A one-dimensional cluster A₃B₂ with contact forces

The real line holds three bosons A of mass 1 and two bosons B of mass 2. H = Σpᵢ²/2mᵢ + Σgᵢⱼδ(xᵢ − xⱼ) over ten pairs (ħ = 1), where g(AA) = 2, g(AB) = −3 and g(BB) = −2. Is A₃B₂ stable, and where is the bottom E of its spectrum?

Decimal bounds, including those on the margin of stability, are rounded outwards (lower ones down, upper ones up). Percentages come from the printed bounds.

A pair of reduced mass μ has the cusp exp(−κ|x|), with κ = −μg: κ(AA) = −2 × 1/2 = −1, κ(AB) = 3 × 2/3 = 2 and κ(BB) = 2 × 1 = 2. So AB is bound at −½ × 2 × 3 = −3 and B₂ is bound at −½ × 2 × 2 = −2.

Hall–Post: the internal kinetic energy is the sum of the pairs' relative ones with weights (mᵢ + mⱼ)/7, and each weight divides that pair's energy. Dropping the AA repulsion leaves E ≥ −6 × 3/(3/7) − 2/(4/7) = −91/2 = −45.5000.

Barta: E is at least the least Hψ/ψ of any positive ψ. The product ψ of the ten cusps cancels every δ, and decays in each gap at the rate a = Σκ of the pairs spanning it. With vᵢ = −∂ᵢ ln ψ/mᵢ, the six orderings up to reflection have
ordering | a | v | Hψ/ψ = −Σ½mv² | probability
AAABB | 2, 6, 12, 8 | −2, −4, −6, 2, 4 | −2 − 8 − 18 − 4 − 16 = −48 | 4/69
AABAB | 2, 6, 6, 8 | −2, −4, 0, −2, 4 | −2 − 8 − 2 − 16 = −28 | 8/69
AABBA | 2, 6, 6, 2 | −2, −4, 0, 2, 2 | −2 − 8 − 4 − 2 = −16 | 32/69
ABAAB | 2, 6, 6, 8 | −2, −2, 0, −2, 4 | −2 − 4 − 2 − 16 = −24 | 8/69
ABABA | 2, 6, 6, 2 | −2, −2, 0, 2, 2 | −2 − 4 − 4 − 2 = −12 | 16/69
BAAAB | 8, 6, 6, 8 | −4, 2, 0, −2, 4 | −16 − 2 − 2 − 16 = −36 | 1/69
The least value, in AAABB, proves E ≥ −48. The probabilities go as 1/Πa, halved for ABABA and BAAAB with no separate mirror image, and averaging gives E ≤ −1348/69 ≤ −19.5362.

The v need not be a gradient. Squaring ∂ᵢ + mᵢvᵢ proves E ≥ −max Σ½mv² whenever the separation speeds of two neighbours, before and after their exchange, add up to at least −2g: −4 for AA, 6 for AB and 4 for BB. The optimum rounds to this, with v reversed and negated in mirror images.
ordering | v | Σ½mv²
AAABB | −0.47, −2.47, −4.47, 0.86, 2.86 | 22.07055
AABAB | −1.75, −3.75, −0.79, −0.12, 3.59 | 22.0819
AABBA | −2.24, −4.24, −0.36, 1.64, 3.93 | 22.03925
ABAAB | −3.02, −2.02, 1.02, −0.98, 3.52 | 22.0314
ABABA | −3.62, −2.12, 0, 2.12, 3.62 | 22.0932
BAAAB | −3, 2, 0, −2, 3 | 22
In AABBA, for instance, AA has 2 × (−2) = −4, AB has 3.88 + 2.12 = 6 with ABABA, BB has 2 × 2 = 4 and BA has 2.29 + 3.71 = 6 with AABAB. Hence E ≥ −22.0932.

For an upper bound, let the rate in a gap depend freely on the two groups that it separates: a = 2.8 for A–A₂B₂, 7.3 for B–A₃B, 6.4 for A₂–AB₂, 6.7 for AB–A₂B and 10.4 for B₂–A₃.
ordering | probability | v | Σ½mv² | contacts Σga
AAABB | 0.0971 | −2.8, −3.6, −4, 1.55, 3.65 | 34.13 | 5.6 + 12.8 − 31.2 − 14.6 = −27.4
AABAB | 0.1507 | −2.8, −3.6, −0.15, −0.6, 3.65 | 23.93 | 5.6 − 19.2 − 20.1 − 21.9 = −55.6
AABBA | 0.3929 | −2.8, −3.6, −0.15, 1.95, 2.8 | 18.15 | 5.6 − 19.2 − 13.4 − 8.4 = −35.4
ABAAB | 0.1440 | −2.8, −1.95, 0, −0.6, 3.65 | 21.23 | −8.4 − 20.1 + 13.4 − 21.9 = −37
ABABA | 0.1877 | −2.8, −1.95, 0, 1.95, 2.8 | 15.45 | −8.4 − 20.1 − 20.1 − 8.4 = −57
BAAAB | 0.0276 | −3.65, 0.6, 0, −0.6, 3.65 | 27.01 | −21.9 + 13.4 + 13.4 − 21.9 = −17
The unrounded entries give E ≤ −20.6946, and sums of 3, 8 and 24 such functions, with identical particles told apart and then symmetrized, give −20.9703, −21.0751 and −21.1646 (8.6 s).

Against E ≤ −21.1646, relative gaps are 115% for Hall–Post, 127% for Barta and 4.2% for the unrounded v, whose bound is −22.0573 (20 ms). Dropping the AA repulsion lowers that to −30.431. Uncertified, the optimum's multipliers (and the trial state) give probability 0.332 (0.367) to AABBA, 0.182 (0.172) to AABAB and 0.137 (0.172) to ABABA, the trial state's three likeliest orderings, while ⟨δ⟩ is 0.93 (1.16) for AA, 2.39 (2.37) for AB and 3.38 (3.36) for BB.

The same bound on the fragments gives thresholds of at least −17.3919 for A + A₂B₂, at least −10.7621 for A₂ + AB₂, at least −7.8890 for AB + A₂B, at least −6.1295 for B + A₃B and −2 for B₂ + A₃. So A₃B₂ is stable, by at least 3.7727, or about 18% of |E|.